Slowest relaxation of a stirred mixture of 4 species

N particles react by
2A ⇌ C + D, k = 9 forward, 1 back
A + C ⇌ A + D, k = 1 forward, 1 back
A + C ⇌ 2B, k = 3 forward, 1 back
2B ⇌ C + D, k = 1 forward, 1 back
B + C ⇌ 2D, k = 1 forward, 1 back
B + D ⇌ 2D, k = 1 forward, 1 back
at rates k·nn′/N, or k·n(n − 1)/N for like reactants. Bound the master equation's least nonzero decay rate Δ, over all compositions, as N → ∞.

All bounds are rounded outwards (lower ones down, upper ones up). The percentage width comes from the printed bounds.

Write dp/dt = −Hp/N. Detailed balance holds at A:B:C:D = 1:3:3:3, so H is similar to a sum of positive terms hᵢⱼ, one for each pair of particles. Two particles: H = [[18,0,0,0,−1], [0,4,−1,−2,0], [0,−1,1,0,0], [0,−3,0,4,−1], [−18,0,0,−2,2]] on AA,AC,AD,BB,CD; H = [[1,0,−2], [0,1,−2], [−1,−1,4]] on BC,BD,DD; and H = 0 on any other pair. So a pair term has norm at most 19.064.

Upper bounds. The fractions obey a′ = −18a² − 3ac + b² + 2cd, b′ = 6ac − 4b² − bc − bd + 2cd + 2d², c′ = 9a² − 4ac + ad + 2b² − bc − 2cd + d², d′ = 9a² + ac − ad + b² + 2bc + bd − 2cd − 3d². Near an equilibrium, linear observables are eigenfunctions up to an error of order 1/√N, so each nonzero eigenvalue x of the linearized dynamics is at least Δ. Among the species present, its matrix is minus the Jacobian. For absent species it is instead minus the rate matrix of one such particle in that background, which counts as lost when a reaction leaves two of them. For example, by composition A:B:C:D,
0:0:1:0 has [[4,0,0,0], [0,1,0,0], [0,0,0,0], [0,0,0,2]], x(x − 1)(x − 2)(x − 4) = 0, so Δ ≤ 1.
1:3:3:3 has [[45,−6,−3,−6], [−18,30,−9,−15], [−9,−9,13,−1], [−18,−15,−1,22]]/10, x(100x³ − 1100x² + 3711x − 3573) = 0, so Δ ≤ 1.645.

Lower bounds. H² sums products of pair terms that coincide (≥ 0), share one particle (T) or are disjoint (R ≥ 0). If T + tR ≥ κH for n particles and some fixed t, averaging over the n-subsets of N particles gives T + tR(n − 3)/(N − 3) ≥ κH(N − 2)/(n − 2). For large N the left side is at most H², so Δ ≥ κ/(n − 2).

Lower bounds on Δ as n grows. Knabe's version uses only the n-particle gap ε and the pair term's norm, and the other columns are κ/(n − 2):
n | largest matrix | gap ε of H ≥ | Knabe (ε − 19.064)/(n − 2) | t = 0 | t = 1 | t = 100 | seconds
3 | 19 | 0.6896 | none | fails (≈ −5.4) | fails (≈ −5.4) | fails (≈ −5.4) | 0.02
4 | 34 | 2.021 | none | fails (≈ −2.6) | fails (≈ −2.1) | 0.160 | 0.03
5 | 55 | 3.041 | none | fails (≈ −1.7) | fails (≈ −1.1) | 0.856 | 0.03
7 | 119 | 5.06 | none | fails (≈ −0.94) | fails (≈ −0.26) | 0.978 | 0.06
10 | 285 | 8.154 | none | fails (≈ −0.49) | 0.375 | 0.9934 | 0.3

So 0.9934 ≤ Δ ≤ 1, a width of 0.66% of the upper bound. A worst state (uncertified) at n = 10, t = 100 has mean composition ≈0:10:90:≈0%, against 0:0:100:0% for the best equilibrium above.